Adding strictly correlated electrons to 5 sites of a diamond lattice

A finite lattice model has any number of electrons, at most two per site. With coordinates in units of 1/√3, the sites are A (2,3,0), B (1,2,1), C (2,1,2), D (0,3,2), E (1,0,3). The Coulomb pair energy 60/r is rounded to w = 60, 37, 31, 24 at squared distances r² = 1, 8/3, 11/3, 19/3. A pair on one site has w = 90. For 0 ≤ x ≤ 1 the mean occupations are ρ = A 0.3, B 1.6, C 1.4, D x, E 0.1 + x. A plan is a mixture of configurations (lists of occupied sites) with these means, and V(x) is the least mean repulsion of any plan.

The pair energies are
   A  B  C  D  E
A 90 60 37 37 24
B    90 60 60 37
C       90 37 60
D          90 31
E             90

Lower bounds. For a potential u on the sites, let c be the least of repulsion minus summed u over the 243 configurations. Averaging over a plan gives V(x) ≥ c + Σ u_i ρ_i(x), a line of slope u_D + u_E. Each u below is optimal at the stated x, and a configuration that attains c is in brackets.
1. At x = 0, u = (134, 203, 203, 134, 134) has c = 344 − 743 = −399 (ABCC) and Σuρ = 662.6 + 268x, so V ≥ 263.6 + 268x.
2. At x = 1, u = (195, 297, 297, 219, 255) has c = 727 − 1560 = −833 (ABCCDE) and Σuρ = 975 + 474x, so V ≥ 142 + 474x.
3. Lines 1 and 2 cross at x ≈ 0.59, where u = (171, 260, 260, 188, 188) has c = 515 − 1139 = −624 (ABCCD) and Σuρ = 850.1 + 376x, so V ≥ 226.1 + 376x.
4. Lines 1 and 3 cross at x ≈ 0.35, where u = (171, 247, 224, 171, 148) has c = 367 − 889 = −522 (ABBC) and Σuρ = 774.9 + 319x, so V ≥ 252.9 + 319x.
5. Lines 2 and 3 cross at x ≈ 0.86, where u = (195, 284, 284, 202, 212) has c = 525 − 1259 = −734 (ABBCE) and Σuρ = 931.7 + 414x, so V ≥ 197.7 + 414x.
6. Lines 1 and 4 cross at x ≈ 0.21, where u = (157, 233, 210, 157, 134) has c = 367 − 833 = −466 (ABBC) and Σuρ = 727.3 + 291x, so V ≥ 261.3 + 291x.
7. Lines 3 and 4 cross at x ≈ 0.47, where u = (171, 260, 237, 188, 165) has c = 515 − 1093 = −578 (ABCCD) and Σuρ = 815.6 + 353x, so V ≥ 237.6 + 353x.
8. Lines 3 and 5 cross at x ≈ 0.75, where u = (181, 270, 270, 188, 198) has c = 525 − 1189 = −664 (ABBCE) and Σuρ = 884.1 + 386x, so V ≥ 220.1 + 386x.
9. Lines 2 and 5 cross at x ≈ 0.93, where u = (195, 284, 284, 202, 238) has c = 525 − 1285 = −760 (ABBCE) and Σuρ = 934.3 + 440x, so V ≥ 174.3 + 440x.

Upper bounds. At both ends, and wherever the highest line changes, a plan attains it:
x = 0: 0.5 BBC + 0.3 ABCC + 0.1 BBCE + 0.1 BCC costs 0.5·210 + 0.3·344 + 0.1·344 + 0.1·210 = 263.6.
Lines 1 and 6, x = 2.3/23 = 0.1: 0.4 BBC + 0.3 ABCC + 0.2 BBCE + 0.1 BCCD costs 0.4·210 + 0.3·344 + 0.2·344 + 0.1·344 = 290.4.
Lines 6 and 4, x = 8.4/28 = 0.3: 0.4 BBCE + 0.2 ABCD + 0.2 BBCC + 0.1 ABCC + 0.1 BCCD costs 0.4·344 + 0.2·291 + 0.2·420 + 0.1·344 + 0.1·344 = 348.6.
Lines 4 and 7, x = 15.3/34 = 0.45: 0.55 BBCE + 0.3 ABCCD + 0.1 BCCD + 0.05 BBCD costs 0.55·344 + 0.3·515 + 0.1·344 + 0.05·367 = 396.45.
Lines 7 and 3, x = 11.5/23 = 0.5: 0.5 BBCE + 0.3 ABCCD + 0.1 BBCDE + 0.1 BCCD costs 0.5·344 + 0.3·515 + 0.1·532 + 0.1·344 = 414.1.
Lines 3 and 8, x = 6/10 = 0.6: 0.4 BBCE + 0.3 ABCCD + 0.2 BBCDE + 0.1 BCCDE costs 0.4·344 + 0.3·515 + 0.2·532 + 0.1·532 = 451.7.
Lines 8 and 5, x = 22.4/28 = 0.8: 0.6 BBCDE + 0.2 ABCCE + 0.1 ABCCD + 0.1 BCCDE costs 0.6·532 + 0.2·525 + 0.1·515 + 0.1·532 = 528.9.
Lines 5 and 9, x = 23.4/26 = 0.9: 0.6 BBCDE + 0.2 ABCCDE + 0.1 ABCCE + 0.1 BCCDE costs 0.6·532 + 0.2·727 + 0.1·525 + 0.1·532 = 570.3.
Lines 9 and 2, x = 32.3/34 = 0.95: 0.55 BBCDE + 0.3 ABCCDE + 0.1 BCCDE + 0.05 BBCEE costs 0.55·532 + 0.3·727 + 0.1·532 + 0.05·568 = 592.3.
x = 1: 0.5 BBCDE + 0.3 ABCCDE + 0.1 BBCDEE + 0.1 BCCDE costs 0.5·532 + 0.3·727 + 0.1·787 + 0.1·532 = 616.
Mixing neighbouring plans attains it in between, so V is exact throughout. Its greatest sag below its end-to-end chord is 25.73, and relative to that the largest gap was 102% with 2 lines, 27% with 3, 16% with 4, 9.8% with 5, 5.7% with 6 or 7 and 2.9% with 8.

At a kink two potentials are optimal, so their difference stops a combination of counts n from fluctuating:
x | slope | in every optimal plan
0.1 | 268 → 291 | 30n(B) + 23n(AD) + 7n(C) = 67, and also n(ABD) = 2
0.3 | 291 → 319 | n(ABCDE) = 4
0.45 | 319 → 353 | 17n(DE) + 13n(BC) = 56
0.5 | 353 → 376 | n(CE) = 2
0.6 | 376 → 386 | n(ABCE) = 4
0.8 | 386 → 414 | n(ABCDE) = 5
0.9 | 414 → 440 | n(E) = 1
0.95 | 440 → 474 | 17n(DE) + 13n(BC) = 73
For any bias b between 319 and 353, V(x) − bx is least at x = 0.45. Of the slope's overall rise of 206, the kinks where the total number is sharp carry 28 at x = 0.3 (four electrons) and 28 at x = 0.8 (five electrons).